The band edge of a layered potential

(a) A particle on the line has H = −d²/dx² + V (ħ²/2m = 1). V is periodic, and each period has layers of widths w = (1/2, 1/2, 1/2, 1) and heights h = (0, 2, 3, 6). Enclose the bottom E₀ of the spectrum.
(b) As in (a), with h = (0, 2, 3, 10).
(c) As in (a), with h = (0, 2, 3, 16).

Bounds are rounded outwards (lower ones down, upper ones up), the free gap is rounded down, and the rank-one test's sum is rounded up. Percentages come from the rounded numbers as printed.

(a) The bottom belongs to a periodic function, and H ≥ V + W′ − W² for any W. The mean of V is μ = (1 + 3/2 + 6)/(5/2) = 17/5, an upper bound. With W′ = μ − V, W passes the interfaces at 0, 17/10, 12/5, 13/5, 0 plus a constant, so centring it gives E₀ ≥ 17/5 − (13/10)² = 171/100 = 1.71.

On one period −d²/dx² ≥ Δ(1 − |1⟩⟨1|), with Δ ≤ 4π²/(Σw)², the free gap, and |1⟩ the normalized constant. By Cauchy–Schwarz, H ≥ E if E < Δ and Σw/(h + Δ − E) ≤ Σw/Δ. Here 16π²/25 > 25/4 = Δ, and E = 5/2 passes the rank-one test: 2/15 + 2/23 + 2/27 + 4/39 ≤ 0.397 ≤ 2/5. So E₀ ≥ 5/2 = 2.5.

For an upper bound let g be periodic with mean zero and g″ = V − μ, so that ∫Vg = −∫g′². At depth t in each layer, the first-order correction is
  g = 1/20 + 8t/5 − 17t²/10: ∫g′² = 241/600, ∫g² = 2587/48000
  g = 17/40 − t/10 − 7t²/10: ∫g′² = 73/600, ∫g² = 969/16000
  g = 1/5 − 4t/5 − t²/5: ∫g′² = 61/150, ∫g² = 103/12000
  g = −1/4 − t + 13t²/10: ∫g′² = 49/75, ∫g² = 703/6000
In all ∫g′² = 19/12, ∫g² = 1153/4800 and ∫(V − μ)g² = 199/6000. So 1 + g gives E₀ ≤ 17/5 + (−19/12 + 199/6000)/(5/2 + 1153/4800) < 2.835.

So 2.500 ≤ E₀ ≤ 2.835, a gap of 58% of the depth below V's mean (0.582). Numerically (uncertified) E₀ ≈ 2.8178. On the same scale the lower bounds 1.710 and 2.500 miss it by 190% and 55%, and the upper bounds 3.400 and 2.835 by 100% and 3.0%.

(b) The mean of V is μ = (1 + 3/2 + 10)/(5/2) = 5, an upper bound. With W′ = μ − V, W passes the interfaces at 0, 5/2, 4, 5, 0 plus a constant, so centring it gives E₀ ≥ 5 − (5/2)² = −5/4 = −1.25, no better than min V.

Here 16π²/25 > 25/4 = Δ, and E = 17/6 passes the rank-one test: 6/41 + 6/65 + 6/77 + 12/161 ≤ 0.3912 ≤ 2/5. So E₀ ≥ 17/6 > 2.833.

At depth t in each layer, the first-order correction is
  g = −1/20 + 14t/5 − 5t²/2: ∫g′² = 877/600, ∫g² = 1187/9600
  g = 29/40 + 3t/10 − 3t²/2: ∫g′² = 39/200, ∫g² = 737/3200
  g = 1/2 − 6t/5 − t²: ∫g′² = 223/150, ∫g² = 89/2400
  g = −7/20 − 11t/5 + 5t²/2: ∫g′² = 163/75, ∫g² = 169/400
In all ∫g′² = 319/60, ∫g² = 781/960 and ∫(V − μ)g² = 35/48. So 1 + (2/3)g gives E₀ ≤ 5 + (−638/135 + 35/108)/(5/2 + 781/2160) = 21397/6181 < 3.462.

So 2.833 ≤ E₀ ≤ 3.462, a gap of 40% of the depth below V's mean (1.58). Numerically (uncertified) E₀ ≈ 3.4196. On the same scale the lower bounds −1.250 and 2.833 miss it by 296% and 37%, and the upper bounds 5.000 and 3.462 by 100% and 2.7%.

(c) The mean of V is μ = (1 + 3/2 + 16)/(5/2) = 37/5, an upper bound. With W′ = μ − V, W passes the interfaces at 0, 37/10, 32/5, 43/5, 0 plus a constant, so centring it gives E₀ ≥ 37/5 − (43/10)² = −1109/100 = −11.09, no better than min V.

Here 16π²/25 > 25/4 = Δ, and E = 16/5 passes the rank-one test: 10/61 + 10/101 + 10/121 + 20/381 ≤ 0.3981 ≤ 2/5. So E₀ ≥ 16/5 = 3.2.

At depth t in each layer, the first-order correction is
  g = −1/5 + 23t/5 − 37t²/10: ∫g′² = 2611/600, ∫g² = 13777/48000
  g = 47/40 + 9t/10 − 27t²/10: ∫g′² = 81/200, ∫g² = 11099/16000
  g = 19/20 − 9t/5 − 11t²/5: ∫g′² = 661/150, ∫g² = 1663/12000
  g = −1/2 − 4t + 43t²/10: ∫g′² = 469/75, ∫g² = 156/125
In all ∫g′² = 185/12, ∫g² = 11363/4800 and ∫(V − μ)g² = 25519/6000. So 1 + (1/2)g gives E₀ ≤ 37/5 + (−185/16 + 25519/24000)/(5/2 + 11363/19200) = 40983/10235 < 4.01.

So 3.20 ≤ E₀ ≤ 4.01, a gap of 23% of the depth below V's mean (3.50). Numerically (uncertified) E₀ ≈ 3.904. On the same scale the lower bounds −11.09 and 3.20 miss it by 428% and 20%, and the upper bounds 7.40 and 4.01 by 100% and 3.0%.